Ranking seven arrangements of two electrons on six charges 1/3 at R = 5 bohr

Two electrons move in the continuum around fixed charges Z = 1/3, 1/3, 1/3, 1/3, 1/3 and 1/3. In atomic units Ĥ is the sum of h = −∇²/2 − ΣZ/r for each electron and the Coulomb energies among the electrons and among the centres. With R = 5, the shapes are:
(a) X(1), X(2), X(3), X(4), X(5) and X(6) lie on a line in that order, with spacing R (D∞h)
(b) X(1) and X(2) are the poles of a regular octahedron with every edge R, and X(3), X(4), X(5) and X(6) go round its equator (Oh)
(c) X(2), X(3), X(4), X(5) and X(6) go round a regular pentagon, at a distance R from X(1) at its centre (D5h)
(d) X(1), X(2), X(3), X(4), X(5) and X(6) go round a regular hexagon of side R (D6h, in the xy plane, with X(1) at (5.00, 0, 0))
(e) X(2) and X(3) are the poles of a trigonal bipyramid and X(4), X(5) and X(6) its equator, all at a distance R from X(1) at its centre (D3h)
(f) a right triangular prism with every edge R has X(1), X(2) and X(3) at its base, and X(4), X(5) and X(6) above them in that order (D3h)
(g) X(1), X(2) and X(3) form an equilateral triangle of side 2R, and X(4), X(5) and X(6) are the midpoints of the sides opposite them, in that order (D3h)
How are their lowest singlets and triplets ordered?

Bounds are rounded outwards (lower ones down, upper ones up). Widths come from the printed bounds.

Each shape's own Coulomb energy, and certified bounds on its lowest one-electron levels, are:

shape | centres' energy | lower bounds on the levels of h
(a) | 5·(1/9)/5 + 4·(1/9)/10 + 3·(1/9)/15 + 2·(1/9)/20 + (1/9)/25 ≈ 0.193 | 1σg −0.2880, 1σu −0.2616, 2σg −0.2318
(b) | 12·(1/9)/5 + 3·(1/9)/7.071 ≈ 0.314 | 1a₁g −0.4348, 1t₁u −0.3199, 1eg −0.2285
(c) | 5·(1/9)/5 + 5·(1/9)/5.878 + 5·(1/9)/9.511 ≈ 0.264 | 1a₁′ −0.3826, 1e₁′ −0.2981, 1a₂″ −0.2328
(d) | 6·(1/9)/5 + 6·(1/9)/8.66 + 3·(1/9)/10 ≈ 0.244 | 1a₁g −0.3414, 1e₁u −0.2922, 1e₂g −0.2238
(e) | 5·(1/9)/5 + 6·(1/9)/7.071 + 3·(1/9)/8.66 + (1/9)/10 ≈ 0.255 | 1a₁′ −0.3788, 1a₂″ −0.2845, 1e′ −0.2759
(f) | 9·(1/9)/5 + 6·(1/9)/7.071 ≈ 0.294 | 1a₁′ −0.4109, 1a₂″ −0.3216, 1e′ −0.3033
(g) | 9·(1/9)/5 + 3·(1/9)/8.66 + 3·(1/9)/10 ≈ 0.272 | 1a₁′ −0.3890, 1e′ −0.3051, 1a₂″ −0.2353

The electrons' repulsion is positive, so filling those levels gives a lower bound, called bare. Bazley's bound restores part of the repulsion, by the Cauchy–Schwarz inequality 1/r₁₂ ≥ (Q r₁₂ Q)⁻¹ on a set Q of orbital pairs. Correlated Gaussians give the upper bound. If that lies below Bazley's bound ρ on the next level of the same symmetry (or a later one, if several are treated together), their residual, weighted by the inverse kinetic energy, gives a third lower bound (Temple and Lehmann). The lowest singlet has no node and so is totally symmetric, while for other spins the lower bounds are taken over every symmetry and Gaussians are tried in the likeliest. The leading configurations' weights are uncertified. Energies below include the centres' own, unrounded. Each enclosure's width is divided by the difference between the table's highest and lowest upper bounds, and braces group overlapping enclosures.

singlet | lowest found | bare | Bazley | best enclosure | width
(a) | ¹Σg⁺ (1σu)² 35% | −0.383 | −0.268 | [−0.26581409, −0.26580852] | 0.0078%
(b) | ¹A₁g (1a₁g)² 83% | −0.556 | −0.339 | [−0.3372365, −0.3372174] | 0.027%
(c) | ¹A₁′ (1a₁′)² 72% | −0.502 | −0.307 | [−0.30479387, −0.30478880] | 0.0071%
(d) | ¹A₁g (1a₁g)² 74% | −0.440 | −0.288 | [−0.28638514, −0.28638397] | 0.0016%
(e) | ¹A₁′ (1a₁′)² 73% | −0.503 | −0.302 | [−0.300716, −0.300569] | 0.21%
(f) | ¹A₁′ (1a₁′)² 82% | −0.528 | −0.326 | [−0.32378580, −0.32378411] | 0.0024%
(g) | ¹A₁′ (1a₁′)² 75% | −0.507 | −0.310 | [−0.30866082, −0.30865243] | 0.012%

So (b) < (f) < (g) < (c) < (e) < (d) < (a), with (b) the lowest of these by at least 0.01343160. Of 21 comparisons with the upper bounds, the bare bounds settle 0, Bazley's 21 and the best 21. Without the centres' energy the order is (b) < (f) < (g) < (c) < (e) < (d) < (a).

triplet | lowest found | bare | Bazley | best enclosure | width
(a) | ³Σu⁺ 1σg 1σu 74% | −0.357 | −0.268 | [−0.26535862, −0.26535437] | 0.021%
(b) | ³T₁u 1a₁g 1t₁u 92% | −0.441 | −0.277 | [−0.2754584, −0.2754237] | 0.17%
(c) | ³E₁′ 1a₁′ 1e₁′ 90% | −0.417 | −0.274 | [−0.2726624, −0.2726509] | 0.058%
(d) | ³E₁u 1a₁g 1e₁u 92% | −0.390 | −0.267 | [−0.26647472, −0.26647042] | 0.022%
(e) | ³A₂″ 1a₁′ 1a₂″ 89% | −0.409 | −0.264 | [−0.262637, −0.262458] | 0.90%
(f) | ³A₂″ 1a₁′ 1a₂″ 93% | −0.439 | −0.284 | [−0.28233741, −0.28233436] | 0.015%
(g) | ³E′ 1a₁′ 1e′ 90% | −0.423 | −0.277 | [−0.2756204, −0.2755760] | 0.22%

So (f) < (g) < (b) < (c) < (d) < (a) < (e), with (f) the lowest of these by at least 0.00671396. Of 21 comparisons with the upper bounds, the bare bounds settle 0, Bazley's 19 and the best 21. Without the centres' energy the order is (b) < (f) < (g) < (c) < (e) < (d) < (a).